Extinction rate of a population with splitting and death by crowding

Each site of an infinite chain is empty (0) or holds a particle (1). Strings of adjacent sites change as follows:
1 → 0 at rate 1
010 → 101 at rate 0.5
111 → 101 at rate 1
Bound the gap α above the empty state: the supremum of the rates at which the mean particle number decays exponentially from every finite start.

Bounds are rounded outwards (lower ones down, upper ones up). Percentages come from the printed bounds.

Let [w] count the occurrences of a pattern w, with * for any site, and let a prime denote the expected rate of change. Empty sites can be eliminated, as in [10] = [1] − [11]. Then
[1]′ = −0.5[1] − [11] − 0.5[111]
[11]′ = −2[11] + [1*1] − 3[111] − 0.5[1*11] − 0.5[11*1] + [1111]
[1*1]′ = 0.5[1] − [11] − 3[1*1] + 1.5[111] + [1**1] − 3[1111] − 0.5[1**11] + 0.5[1*111] − 0.5[11**1] + 0.5[111*1]
[111]′ = −4[111] + 0.5[1*11] + 0.5[11*1] − 3[1111] − [11*11] + [11111]

Lower bounds. These equations need not close. It is enough to find a combination F, at least a multiple of the particle number, with F′ ≤ −γF in every finite configuration; then α ≥ γ.
- F = [1] has F′ = −0.5[1] − [11] − 0.5[111]. On the configurations 1, 11, 101, 111, 1001, 1011, 1101, 1111, −F′/F is 0.50, 1.00, 0.50, 1.33, 0.50, 0.83, 0.83, 1.50. In general −F′ − 0.5F = [11] + 0.5[111] ≥ 0, so α ≥ 0.5.
- F = 30[1] − 12[11] − 5[1*1] + 3[111] = 16[1] + 9[01] + 5[001] + 2[011] has F′ = −17.5[1] − [11] + 3[1*1] + 1.5[111] − 5[1**1] + 7.5[1*11] + 7.5[11*1] − 6[1111] + 2.5[1**11] − 2.5[1*111] + 2.5[11**1] − 3[11*11] − 2.5[111*1] + 3[11111]. On the configurations 1, 11, 101, 111, 1001, 1011, 1101, 1111, −F′/F is 0.58, 0.75, 0.58, 0.78, 0.67, 0.66, 0.66, 0.75. In general −F′ − 0.58F = 0.72[11] + 0.1[001] + 0.34[011] + 2[0011] + 4[0111] + 2.5[1001] + 2.5[1100] + 2.5[00011] + 2.5[01001] + 2[01011] ≥ 0, so α ≥ 0.58.

Upper bounds. Ending the process once its particles span more than 3 sites only speeds the decay. The shapes 1, 11, 101, 111 then have the generator G = [[−1.5,0,0.5,0], [2,−2,0,0], [2,0,−3,0], [0,2,2,−4]]. The vector f = (2, 4, 2, 4) has −Gf = (2, 4, 2, 4) ≤ 1.00f, so α ≤ 1.00. Widths 2, 4, 6, 9, 12 with f optimized give 1.50, 0.739, 0.636, 0.6146, 0.61243 (the last in 3 s).

An F with F′ ≥ −γF likewise gives α ≤ γ. Linear programs over the patterns up to each length, verified in integers, give:
length | α ≥ | α ≤ | seconds
1 | 0.500 | 2.00 | 0.2
2 | 0.500 | 0.863 | 0.2
3 | 0.585 | 0.707 | 0.2
4 | 0.601 | 0.650 | 0.2
5 | 0.6106 | 0.629 | 0.4
6 | 0.61193 | 0.6193 | 0.7
8 | 0.61218 | 0.6136 | 17

So 0.61218 ≤ α ≤ 0.61243, a width of 0.041% of the upper bound. Counts of single sites reach 82% of the upper bound.